O(3) quantum rotors on the honeycomb bilayer

Each site of the infinite honeycomb bilayer (one layer directly above the other) has a unit vector n with 3 components, whose squared angular momentum L² has levels l(l + 1). A site has 3 in-plane bonds and 1 interlayer bond.
H = ½ Σ L_i² − ¼ Σ_in-plane n_i·n_j − ¼ Σ_interlayer n_i·n_j.
Bound the ground-state energy per site, e.

Bounds are rounded outwards (lower ones down, upper ones up). Gaps come from the printed bounds.

Write the coupling as −½n·γn, where the matrix γ has 1/4 on in-plane bonds and 1/4 on interlayer bonds. Then −1 ≤ γ ≤ 1, and dropping L² gives e ≥ −1/2. Next give each bond the share |γ_ij| of its ends' kinetic energy. Its ground state is rotation invariant, and there it is |γ_ij| times the pendulum L² − cos θ, with cos θ = n_i·n_j, which is tridiagonal on the zonal harmonics C_l, since cos θ C_l = ((l + 1)C_(l+1) + l C_(l−1))/(2l + 1). Its off-diagonal entries are negative, so putting any positive numbers in place of the C_l bounds it by the least ratio of a row's value to its C_l. Successive ratios C_l/C_(l−1) = 0.158, 0.072, 1, 1, … give at least −0.158. The shares add up to ½ per site, so e ≥ −0.079.

Completing a square gives L_i² ≥ div F_i − F_i² for any tangent field F_i. For a matrix B = b(γ), let F_i be the part of (Bn)_i tangent to the sphere, and s = n_i·(Bn)_i. Then L_i² ≥ 2(B_ii − s) + s² − (Bn)_i², and s² − 2s ≥ −1. What is left of H is a quadratic form in unit vectors, which its extreme eigenvalue bounds, so
e ≥ tr b − 1/2 − ½ max(b² + γ),
with the trace taken per site and the maximum over −1 ≤ γ ≤ 1. Closed walks, with steps u = 1/4 and v = 1/4, give tr γ² = 3u² + v² = 1/4, tr γ⁴ = 15u⁴ + 18u²v² + v⁴ = 17/128 and tr γ⁶ = 93u⁶ + 225u⁴v² + 45u²v⁴ + v⁶ = 91/1024, while tr γ = tr γ³ = tr γ⁵ = 0.
b = 1.16 − 0.431γ has tr b = 1.16 and b² + γ = 1.3456 + 0.00008γ + 0.185761γ² ≤ 1.5315, so e ≥ −0.106.
b = 1.142 − 0.461γ − 0.123γ² has tr b = 1.11125 and b² + γ = 1.304164 − 0.052924γ − 0.068411γ² + 0.113406γ³ + 0.015129γ⁴ ≤ 1.3115, so e ≥ −0.045.
b = 1.121 − 0.446γ − 0.117γ² − 0.052γ³ has tr b = 1.09175 and b² + γ = 1.256641 + 0.000068γ − 0.063398γ² − 0.01222γ³ + 0.060073γ⁴ + 0.012168γ⁵ + 0.002704γ⁶ ≤ 1.2567, so e ≥ −0.037.
The spherical model's b = √(1.201 − γ) has tr b ≥ 1.0683 by Gauss quadrature, so e ≥ −0.033.

From above, independent rotors with |ψ|² = exp(κ cos θ) have ⟨cos θ⟩ = m(κ) = coth κ − 1/κ and energy ¼κm − ½m². No κ that was tried goes below 0. Let h = γn. The Jastrow state |ψ|² = exp(½β Σ n·h) has, by parts, the energy (¼β − ½)⟨n·h⟩. Take β = 0.94. Given the neighbours, n·h has the mean |h|m(β|h|). As m(x)/x falls, |h| ≤ 1, and ⟨h²⟩ ≥ 1/4 by Griffiths' inequality, ⟨n·h⟩ ≥ ¼m(0.94) ≥ 0.07407, and e ≤ −0.019.

The table collects the lower bounds, by the degree of b. Gaps to −0.019 are relative to the best trial state's |e|, 0.019.
method | e ≥ | gap | seconds
single bonds | −0.079 | 316% | –
degree 1 | −0.106 | 458% | 0.007
degree 2 | −0.045 | 137% | 0.009
degree 3 | −0.037 | 95% | 0.02
degree 5 | −0.033 | 74% | 0.01
degree 8 | −0.033 | 74% | 0.03
square root | −0.033 | 74% | 0.2
So −0.033 ≤ e ≤ −0.019. Second-order perturbation theory gives −(3/2 × 1/16 + 1/2 × 1/16)/6 ≈ −0.021, which isn't excluded. Spin waves give −1/2 + 0.959 ≈ 0.46, above a trial state.

With the coupling scaled, and the better lower bound's gap relative to the size of the upper bound:
factor | e ≥ (bonds) | e ≥ (square root) | e ≤ | state | gap
1/8 | −0.001307 | −0.000489 | −0.000325 | Jastrow | 50%
1/4 | −0.00520 | −0.00196 | −0.00129 | Jastrow | 52%
1/2 | −0.02056 | −0.00787 | −0.00512 | Jastrow | 54%
2 | −0.279 | −0.144 | −0.069 | Jastrow | 109%
4 | −0.855 | −0.583 | −0.401 | product | 45%
16 | −5.432 | −4.665 | −4.383 | product | 6.4%